A sum of squares for a Heisenberg magnet on a cube

Site i has spin sᵢ and spin vector Sᵢ (ħ = 1). Enclose the lowest eigenvalue E₀ of
  (a) H = 2S₁·S₂ + S₁·S₄ + S₁·S₅ + S₂·S₃ + 2S₂·S₆ + S₃·S₄ + S₃·S₇ + S₄·S₈ + S₅·S₆ + 2S₅·S₈ + S₆·S₇ + S₇·S₈, with all spins 1/2
  (b) H = 3S₁·S₂ + S₁·S₄ − S₁·S₅ + S₂·S₃ + S₂·S₆ + 3S₃·S₄ − S₃·S₇ + S₄·S₈ + S₅·S₆ + S₅·S₈ + S₆·S₇ + S₇·S₈, with all spins 1/2

Bounds are rounded outwards (lower ones down, upper ones up). Percentages come from the rounded numbers as printed.

(a) The aim is to write the energy as a constant plus squares A†A, whose means cannot be negative. Write [i j] for 4Sᵢ·Sⱼ. For spins ½, [i j]² = 3 − 2[i j] and [i j][j k] + [j k][i j] = 2[i k]. H is unchanged by the site permutation (1 6)(4 7). Average the ground state over the group that this generates, and write ≃ between operators that then have equal means. Let K = 4H ≃ 4[1 2] + 2[1 4] + 2[1 5] + [2 3] + 2[3 4] + 2[4 8] + 2[5 8], and take
  A₁ = 5 + [2 6] + [5 6] + [6 7]
    A₁² = 34 + 8[2 6] + 8[5 6] + 8[6 7] + 2[2 5] + 2[2 7] + 2[5 7] ≃ 34 + 8[1 2] + 8[1 5] + 8[1 4] + 2[2 5] + 2[2 4] + 2[4 5]
  A₂ = 11 + 3[1 2] + [2 3] + 3[2 6]
    A₂² = 178 + 48[1 2] + 20[2 3] + 48[2 6] + 6[1 3] + 18[1 6] + 6[3 6] ≃ 178 + 96[1 2] + 20[2 3] + 12[1 3] + 18[1 6]
  A₃ = 7 + [4 8] + 2[5 8] + [7 8]
    A₃² = 67 + 12[4 8] + 20[5 8] + 12[7 8] + 4[4 5] + 2[4 7] + 4[5 7] ≃ 67 + 24[4 8] + 20[5 8] + 8[4 5] + 2[4 7]
  A₄ = 8 + [2 3] + 2[3 4] + 2[3 7]
    A₄² = 91 + 14[2 3] + 24[3 4] + 24[3 7] + 4[2 4] + 4[2 7] + 8[4 7] ≃ 91 + 14[2 3] + 48[3 4] + 8[2 4] + 8[4 7]
Let W = 12A₁² + A₂² + 4A₃² + 2A₄², and compare it with the energy term by term:
operator | coefficient in W | in 48K
[1 2] | 12·8 + 96 = 192 | 192
[1 4] | 12·8 = 96 | 96
[1 5] | 12·8 = 96 | 96
[2 3] | 20 + 2·14 = 48 | 48
[3 4] | 2·48 = 96 | 96
[4 8] | 4·24 = 96 | 96
[5 8] | 4·20 = 80 | 96
[2 5] | 12·2 = 24 | 0
[2 4] | 12·2 + 2·8 = 40 | 0
[4 5] | 12·2 + 4·8 = 56 | 0
[1 3] | 12 | 0
[1 6] | 18 | 0
[4 7] | 4·2 + 2·8 = 24 | 0
1 | 12·34 + 178 + 4·67 + 2·91 = 1036 | 0
So 48K ≃ W − 1036 + 16[5 8] − 24[2 5] − 40[2 4] − 56[4 5] − 12[1 3] − 18[1 6] − 24[4 7]. As ⟨W⟩ ≥ 0 and each bracket is −3 or 1, 4E₀ ≥ (−1036 − 48 − 24 − 40 − 56 − 12 − 18 − 24)/48 = −629/24 ≥ −26.2084.

For an upper bound, take −4a + 4b + 3c − 2d, where a = (1,2)(3,4)(5,8)(6,7), b = (1,4)(2,6)(3,7)(5,8), c = (1,2)(3,7)(4,8)(5,6), d = (1,5)(2,3)(4,6)(7,8) are products of singlets (↑↓ − ↓↑)/√2. Between two of them, Sᵢ·Sⱼ is −3/4 or 3/4 times the overlap if their bonds link i to j in an odd or even number of steps, and otherwise 0. So
  ⟨a|H|a⟩ = (3/4)(−2 − 1 − 2 − 1) = −9/2
  ⟨a|b⟩ = −1/4, ⟨a|H|b⟩ = (−3/16)(−2 − 1 − 1 − 2 − 1 − 1 − 2 − 1) = 33/16
  ⟨a|c⟩ = −1/4, ⟨a|H|c⟩ = (−3/16)(−2 − 1 − 1 − 1 − 1 − 2 − 1 − 1) = 15/8
  ⟨a|d⟩ = 1/8, ⟨a|H|d⟩ = (3/32)(−2 − 1 − 1 − 1 − 2 − 1 − 1 − 1 − 1 − 2 − 1 − 1) = −45/32
  ⟨b|H|b⟩ = (3/4)(−1 − 2 − 1 − 2) = −9/2
  ⟨b|c⟩ = 1/4, ⟨b|H|c⟩ = (3/16)(−2 − 1 − 1 − 2 − 1 − 1 − 1 − 2) = −33/16
  ⟨b|d⟩ = −1/8, ⟨b|H|d⟩ = (−3/32)(−2 − 1 − 1 − 1 − 2 − 1 − 1 − 1 − 1 − 2 − 1 − 1) = 45/32
  ⟨c|H|c⟩ = (3/4)(−2 − 1 − 1 − 1) = −15/4
  ⟨c|d⟩ = −1/8, ⟨c|H|d⟩ = (−3/32)(−2 − 1 − 1 − 1 − 2 − 1 − 1 − 1 − 1 − 2 − 1 − 1) = 45/32
  ⟨d|H|d⟩ = (3/4)(−1 − 1 − 1) = −9/4
and ⟨H⟩ = [16·(−9/2) − 32·(33/16) − 24·(15/8) + 16·(−45/32) + 16·(−9/2) + 24·(−33/16) − 16·(45/32) + 9·(−15/4) − 12·(45/32) + 4·(−9/4)]/[16 − 32·(−1/4) − 24·(−1/4) + 16·(1/8) + 16 + 24·(1/4) − 16·(−1/8) + 9 − 12·(−1/8) + 4] = −1091/188 ≤ −5.8031.

Hence −6.5521 ≤ E₀ ≤ −5.8031, a gap of 13% of the trial energy's depth below the spectrum's mean (at 0). Numerically (uncertified) E₀ ≈ −6.1590, so the lower bound has 52% of the slack.

(b) H is unchanged by the site permutation (1 3)(2 4)(5 7)(6 8). Average the ground state over the group that this generates, and write ≃ between operators that then have equal means. Let K = 4H ≃ 6[1 2] + 2[1 4] − 2[1 5] + 2[2 6] + 2[5 6] + 2[5 8], and take
  A₁ = 2[1 3] + [1 4]
    A₁² = 15 − 8[1 3] + 4[3 4] − 2[1 4] ≃ 15 − 8[1 3] + 4[1 2] − 2[1 4]
  A₂ = 11 + 2[5 6] + 3[5 8]
    A₂² = 160 + 36[5 6] + 48[5 8] + 12[6 8]
  A₃ = [1 5] + [1 6]
    A₃² = 6 − 2[1 5] + 2[5 6] − 2[1 6]
  A₄ = 9 + [1 4] + 3[3 4] + [4 8]
    A₄² = 114 + 16[1 4] + 36[3 4] + 16[4 8] + 6[1 3] + 2[1 8] + 6[3 8] ≃ 114 + 16[1 4] + 36[1 2] + 16[2 6] + 6[1 3] + 2[1 8] + 6[1 6]
  A₅ = 3[1 5] + 2[1 8]
    A₅² = 39 − 18[1 5] + 12[5 8] − 8[1 8]
Let W = 2A₁² + A₂² + 12A₃² + 4A₄² + A₅²:
operator | in W | in 30K
[1 2] | 2·4 + 4·36 = 152 | 180
[1 4] | 2·(−2) + 4·16 = 60 | 60
[1 5] | 12·(−2) − 18 = −42 | −60
[2 6] | 4·16 = 64 | 60
[5 6] | 36 + 12·2 = 60 | 60
[5 8] | 48 + 12 = 60 | 60
[1 3] | 2·(−8) + 4·6 = 8 | 0
[6 8] | 12 | 0
[1 6] | 12·(−2) + 4·6 = 0 | 0
[1 8] | 4·2 − 8 = 0 | 0
1 | 2·15 + 160 + 12·6 + 4·114 + 39 = 757 | 0
So 30K ≃ W − 757 + 28[1 2] − 18[1 5] − 4[2 6] − 8[1 3] − 12[6 8]. Thus 4E₀ ≥ (−757 − 84 − 18 − 4 − 8 − 12)/30 = −883/30 ≥ −29.4334.

For an upper bound, take −3a + 3b + c, where a = (1,2)(3,4)(5,6)(7,8), b = (1,2)(3,4)(5,8)(6,7), c = (1,4)(2,3)(5,6)(7,8). So
  ⟨a|H|a⟩ = (3/4)(−3 − 3 − 1 − 1) = −6
  ⟨a|b⟩ = −1/2, ⟨a|H|b⟩ = (−3/8)(−3 − 3 − 1 − 1 − 1 − 1) = 15/4
  ⟨a|c⟩ = −1/2, ⟨a|H|c⟩ = (−3/8)(−3 − 1 − 1 − 3 − 1 − 1) = 15/4
  ⟨b|H|b⟩ = (3/4)(−3 − 3 − 1 − 1) = −6
  ⟨b|c⟩ = 1/4, ⟨b|H|c⟩ = (3/16)(−3 − 1 − 1 − 3 − 1 − 1 − 1 − 1) = −9/4
  ⟨c|H|c⟩ = (3/4)(−1 − 1 − 1 − 1) = −3
and ⟨H⟩ = [9·(−6) − 18·(15/4) − 6·(15/4) + 9·(−6) + 6·(−9/4) − 3]/[9 − 18·(−1/2) − 6·(−1/2) + 9 + 6·(1/4) + 1] = −33/5 = −6.6.

Hence −7.3584 ≤ E₀ ≤ −6.6, a gap of 11% of the trial energy's depth below the spectrum's mean (at 0). Numerically E₀ ≈ −6.6861, so the lower bound has 89% of the slack.